Where are the electrons of U²⁸⁺?

The uranium ion U²⁸⁺ has 64 electrons and a fixed nucleus, with H = Σᵢ(−½∇ᵢ² − 92/rᵢ) + W (continuum, nonrelativistic, atomic units), where W sums 1/rᵢⱼ over 2016 pairs. Let n count the electrons within R of the nucleus. Bound ⟨n⟩ in an exact ground state, of energy E, for R = 0.022, 0.075, 0.2, 0.36 and 0.85 bohr.

Bounds are rounded outwards (lower ones down, upper ones up). The gap and percentages come from the printed numbers.

The Hartree–Fock determinant [Kr] 4d¹⁰ 4f¹⁴ 5s² 5p² ³P gives E ≤ −25337. So for any number t, a lower bound L on H + tn gives, in the ground state, t⟨n⟩ ≥ L − E ≥ L + 25337. Smearing the 64 electrons to Gaussians of width s lowers their repulsion, and their difference from a screening charge (charges q shaped like exp(−r²/a²)) has a positive Coulomb energy. Dropping that square gives Onsager's inequality W ≥ Σᵢu(rᵢ) − D, with u(r) = maxₛ[Σq erf(r/√(a² + s²))/r − 1/(√(2π)s)] and D = ΣΣqq′/√(π(a² + a′²)). That leaves independent electrons, whose lowest levels we add up. At t = 0, (q, a) = (2, 0.017), (6.9, 0.05), (18.2, 0.13), (36.3, 0.33) gives D ≤ 7905.22 (the unrounded sum of self-energies near 93.9, 380, 1017, 1593 and cross terms near 295, 313, 248, 1017, 847, 2102). At a few radii, with one term for each Gaussian and the smeared electron's self-energy last, adding the terms as rounded:

r | best s | u(r) | screened charge 92 − ru
0.01 | 0.011 | 103 + 150 + 157 + 124 − 36 = 498 | 87.0
0.03 | 0.017 | 61 + 133 + 154 + 124 − 23 = 449 | 78.5
0.1 | 0.036 | 20.0 + 67.5 + 128.4 + 119.8 − 11.1 = 324.6 | 59.5
0.3 | 0.087 | 6.7 + 23.0 + 60.3 + 95.1 − 4.6 = 180.5 | 37.9
1 | 0.38 | 2.00 + 6.90 + 18.19 + 36.12 − 1.05 = 62.16 | 29.8

Lower bounds on the filled levels of −½∇² − 92/r + u are 1s² −3749.89, 2s² −679.28, 2p⁶ −659.98, 3s² −193.98, 3p⁶ −184.20, 3d¹⁰ −165.52, 4s² −69.99, 4p⁶ −65.37, 4d¹⁰ −56.64, 4f¹⁴ −44.50, 5s² −34.10, 5p² −32.07, so E ≥ −17820.52 − 7905.22 ≥ −25726. That gap, 389 or 1.5% of the upper bound's size, gets divided by t, so t can't be small, while a large t distorts the atom.

The term tn is a barrier of radius R for t > 0, which bounds the count from below, and a well for t < 0, which bounds it from above. The screening is refitted each time. The table has the best t tried from a round series, and, if that gives information, a smaller and a larger one.

R | t | L | count
0.022 | 1000 | −23812 | ≥ 1.5
0.022 | 2000 | −22129 | ≥ 1.6
0.022 | 5000 | −18906 | ≥ 1.2
0.022 | −700 | −27213 | ≤ 2.7
0.022 | −1500 | −29085 | ≤ 2.5
0.022 | −3000 | −33284 | ≤ 2.7
0.075 | 150 | −24267 | ≥ 7.1
0.075 | 300 | −22931 | ≥ 8.0
0.075 | 700 | −20106 | ≥ 7.4
0.075 | −150 | −27321 | ≤ 13.3
0.075 | −300 | −29075 | ≤ 12.5
0.075 | −700 | −34669 | ≤ 13.4
0.2 | 70 | −23821 | ≥ 21.6
0.2 | 150 | −21913 | ≥ 22.8
0.2 | 300 | −19467 | ≥ 19.5
0.2 | −50 | −27228 | ≤ 37.9
0.2 | −100 | −28887 | ≤ 35.5
0.2 | −200 | −32698 | ≤ 36.9
0.36 | 30 | −24417 | ≥ 30.6
0.36 | 70 | −22973 | ≥ 33.7
0.36 | 150 | −20536 | ≥ 32.0
0.36 | −50 | −28291 | ≤ 59.1
0.36 | −100 | −31120 | ≤ 57.9
0.36 | −200 | −37234 | ≤ 59.5
0.85 | 20 | −24486 | ≥ 42.5
0.85 | 50 | −22836 | ≥ 50.0
0.85 | 100 | −20819 | ≥ 45.1
0.85 | −700 | −70499 | ≤ 64.6 (no information)

For the barrier of height 2000 and radius 0.022, (q, a) = (1.7, 0.019), (8, 0.058), (18.6, 0.14), (35.2, 0.34) gives D ≤ 7681.28 and, per electron, the lower bounds 1s² −2406.54, 2p⁶ −604.32, 2s² −565.87, 3p⁶ −170.57, 3s² −169.78, 3d¹⁰ −168.32, 4s² −63.46, 4p⁶ −61.70, 4d¹⁰ −57.45, 4f¹⁴ −45.23, 5s² −31.87, 5p² −30.79, so H + tn ≥ −14447.08 − 7681.28 ≥ −22129. Hence ⟨n⟩ ≥ (−22129 + 25337)/2000 ≥ 1.6.

For the well of depth 1500 and radius 0.022, (q, a) = (2.2, 0.016), (6, 0.043), (17.6, 0.12), (37.4, 0.32) gives D ≤ 8095.91 and, per electron, the lower bounds 1s² −4928.12, 2p⁶ −749.69, 2s² −734.80, 3s² −205.55, 3p⁶ −204.88, 3d¹⁰ −163.46, 4s² −73.16, 4p⁶ −70.99, 4d¹⁰ −56.19, 4f¹⁴ −44.09, 5s² −35.28, 5p² −34.00, so H + tn ≥ −20988.94 − 8095.91 ≥ −29085. Hence ⟨n⟩ ≤ (−29085 + 25337)/(−1500) ≤ 2.5.

Taking the best rows, and that the count lies between 0 and 64:

R | subshells with ⟨r⟩ < R | determinant's count | certified count | enclosed charge 92 − ⟨n⟩
0.022 | 1s | 2.0 | 1.6 to 2.5 | 89.5 to 90.4
0.075 | 1s 2s 2p | 10.1 | 8.0 to 12.5 | 79.5 to 84.0
0.2 | 1s 2s 2p 3s 3p 3d | 28.4 | 22.8 to 35.5 | 56.5 to 69.2
0.36 | 1s 2s 2p 3s 3p 3d 4d 4f | 46.4 | 33.7 to 57.9 | 34.1 to 58.3
0.85 | 1s 2s 2p 3s 3p 3d 4s 4p 4d 4f 5s 5p | 63.0 | 50.0 to 64.0 | 28.0 to 42.0

The intervals span 45%, 45%, 45%, 52% and 22% of the determinant's counts. On average at most 14.0 electrons lie beyond 0.85 bohr.